The order of the levels of the Cornell potential for strangeonium

In the continuum in three dimensions, H = −2∇² + V(r), in GeV and GeV⁻¹, for two quarks of mass 0.5, with V(r) = −0.4/r + 0.15r. A level's label starts with its number of radial nodes plus one. In what order do the lowest levels come, and how short a proof does each step have?

Bounds are rounded outwards (lower ones down, upper ones up), and each staircase's heights away from the curve that it bounds, sometimes with an extra margin. Gaps between levels come from the printed numbers.

At a fixed energy ε, w = √r times the radial function obeys w″ = Qw in the variable ln r, with Q = (ℓ + ½)² + 0.5r²(V − ε). By Sturm's theorem its zeros count the sector's levels below ε, and raising Q can only remove zeros. So a staircase above Q can prove that one level is below ε, and a staircase below Q that the next is above. The table lists consecutive levels from a validated integration, with the running number of states, not counting spin. It then gives the uncertified kinetic energy, the gap to the next level, between the middles of their intervals and relative to the lower one's kinetic energy, a separating ε, and the fewest steps found for the two staircases, with at most 60 each and round radii.

level | E between | states | ⟨T⟩ | gap | ε | steps
1s | 0.6829 and 0.6830 | 1 | 0.332 | 128% | 1 | 5 + 5
1p | 1.1073 and 1.1074 | 4 | 0.429 | 57% | 1.23 | 9 + 12
2s | 1.3533 and 1.3534 | 5 | 0.520 | 18% | 1.42 | 32 + 24
1d | 1.4448 and 1.4449 | 10 | 0.526 | 42% | 1.56 | 8 + 12
2p | 1.6670 and 1.6671 | 13 | 0.603 | 12% | 1.72 | 31 + 24
1f | 1.7423 and 1.7424 | 20 | 0.617 | 23% | 1.78 | 19 + 24
3s | 1.8826 and 1.8827 | 21 | 0.682 | 9.3% | – | none found
2d | 1.9461 and 1.9462 | 26 | 0.687 | 10% | 1.99 | 33 + 20
1g | 2.0145 and 2.0146 | 35 | 0.703 | – | – | –

Three of these pairs of staircases are written out below. On a step of height ±k², let a be k times its length in ln r. Then y = w′/w becomes k(y + k tanh a)/(k + y tanh a) for +k², and k(y − k tan a)/(k + y tan a) for −k². A finite first step starts w at y = k, and the last step adds a zero if it's entered with y < −k. A wall is an infinitely high step, which starts w at zero or ends the count. Each row gives the radius where a step ends, its height (proved in interval arithmetic), a, the new y and the zeros so far. The proof itself uses unrounded a and y.

For 1p < 1.23, Q = 2.25 − 0.2r − 0.615r² + 0.075r³, and a staircase above Q must give at least one zero:
r | height | a | y | zeros
1.95 | 2.26 | – | 1.503 | 0
2.8 | 0.08 | 0.1023 | 0.9936 | 0
3.6 | −1.48 | 0.3057 | 0.4847 | 0
4.4 | −2.94 | 0.3441 | −0.1178 | 0
6.7 | −4.13 | 0.8546 | −2.628 | 0
7.7 | −1.51 | 0.1709 | −4.501 | 0
9 | 5.32 | 0.3598 | −11.34 | 0
12 | 40.9 | 1.840 | 7.667 | 1
∞ | wall | – | – | 1

For 2s > 1.23, Q = 0.005(50 − 40r − 123r² + 15r³), and a staircase below Q must give at most one zero:
r | height | a | y | zeros
0.29 | 0.14 | – | 0.3742 | 0
0.58 | −0.06 | 0.1698 | 0.2632 | 0
0.86 | −0.33 | 0.2263 | 0.1185 | 0
1.15 | −0.68 | 0.2396 | −0.08017 | 0
1.45 | −1.11 | 0.2442 | −0.3493 | 0
1.8 | −1.67 | 0.2794 | −0.7807 | 0
2.2 | −2.37 | 0.3089 | −1.518 | 0
2.9 | −3.68 | 0.5299 | −4.923 | 0
7.6 | −6.99 | 2.547 | −1.388 | 1
8.9 | −3.87 | 0.3106 | −2.612 | 1
10.5 | 2.62 | 0.2676 | −3.785 | 1
∞ | 17.16 | – | k ≈ 4.142 | 1

For 1d < 1.56, Q = 6.25 − 0.2r − 0.78r² + 0.075r³, and a staircase above Q must give at least one zero:
r | height | a | y | zeros
2.8 | 6.26 | – | 2.502 | 0
3.8 | 1.23 | 0.3387 | 1.650 | 0
4.6 | −1.65 | 0.2454 | 1.005 | 0
5.5 | −3.87 | 0.3515 | 0.2385 | 0
8.4 | −5.96 | 1.034 | −3.318 | 0
10 | 1.26 | 0.1957 | −7.233 | 0
13 | 36.61 | 1.587 | 16.77 | 1
∞ | wall | – | – | 1

For 2p > 1.56, Q = 2.25 − 0.2r − 0.78r² + 0.075r³, and a staircase below Q must give at most one zero:
r | height | a | y | zeros
1.2 | 1 | – | 1.000 | 0
1.75 | −0.1 | 0.1193 | 0.6976 | 0
2.25 | −1.3 | 0.2865 | 0.3064 | 0
2.65 | −2.4 | 0.2535 | −0.09029 | 0
3.1 | −3.7 | 0.3017 | −0.6991 | 0
3.6 | −5.1 | 0.3377 | −1.674 | 0
4.3 | −7.1 | 0.4734 | −4.482 | 0
9 | −11.7 | 2.526 | −1.072 | 1
10 | −8.1 | 0.2999 | −2.209 | 1
11.5 | −2.8 | 0.2339 | −3.805 | 1
13.5 | 10.8 | 0.5269 | −5.030 | 1
∞ | 41.9 | – | k ≈ 6.473 | 1

For 1f < 1.78, Q = 12.25 − 0.2r − 0.89r² + 0.075r³, and a staircase above Q must give at least one zero:
r | height | a | y | zeros
2.95 | 12.26 | – | 3.501 | 0
3.8 | 5.85 | 0.6124 | 2.693 | 0
4.4 | 2.76 | 0.2436 | 2.228 | 0
4.9 | 0.53 | 0.07836 | 1.843 | 0
5.4 | −1.27 | 0.1095 | 1.457 | 0
5.8 | −2.97 | 0.1232 | 1.126 | 0
6.3 | −4.21 | 0.1697 | 0.7081 | 0
6.8 | −5.58 | 0.1804 | 0.2629 | 0
7.3 | −6.68 | 0.1834 | −0.2124 | 0
8.7 | −7.46 | 0.4792 | −1.700 | 0
9.3 | −6.25 | 0.1667 | −2.395 | 0
9.9 | −4.18 | 0.1278 | −3.129 | 0
10.5 | −1.15 | 0.06310 | −3.919 | 0
11 | 2.19 | 0.06884 | −4.667 | 0
11.5 | 6.32 | 0.1117 | −5.530 | 0
12.5 | 17.18 | 0.3456 | −7.463 | 0
14 | 40.82 | 0.7241 | −12.68 | 0
17.5 | 138.15 | 2.623 | 15.57 | 1
∞ | wall | – | – | 1

For 3s > 1.78, Q = 0.25 − 0.2r − 0.89r² + 0.075r³, and a staircase below Q must give at most two zeros:
r | height | a | y | zeros
0.145 | 0.2 | – | 0.4472 | 0
0.31 | 0.1 | 0.2403 | 0.3913 | 0
0.52 | −0.1 | 0.1636 | 0.2816 | 0
0.69 | −0.3 | 0.1549 | 0.1815 | 0
0.83 | −0.5 | 0.1306 | 0.08570 | 0
1 | −0.8 | 0.1667 | −0.06374 | 0
1.2 | −1.2 | 0.1997 | −0.2889 | 0
1.45 | −1.7 | 0.2467 | −0.6538 | 0
1.65 | −2.2 | 0.1917 | −1.030 | 0
1.85 | −2.7 | 0.1880 | −1.524 | 0
2.15 | −3.6 | 0.2851 | −2.721 | 0
2.6 | −5 | 0.4250 | −8.305 | 0
4 | −10 | 1.362 | 2.038 | 1
4.4 | −11.5 | 0.3232 | 0.7506 | 1
4.9 | −13.3 | 0.3925 | −0.6997 | 1
5.4 | −15 | 0.3763 | −2.401 | 1
6.1 | −17.1 | 0.5040 | −6.889 | 1
9.7 | −20 | 2.074 | 0.3237 | 2
10.5 | −17 | 0.3268 | −1.046 | 2
11.5 | −13.2 | 0.3305 | −2.544 | 2
12.5 | −5.7 | 0.1991 | −3.853 | 2
13.5 | 5.1 | 0.1738 | −4.905 | 2
15.5 | 19.8 | 0.6147 | −6.227 | 2
∞ | 62.6 | – | k ≈ 7.912 | 2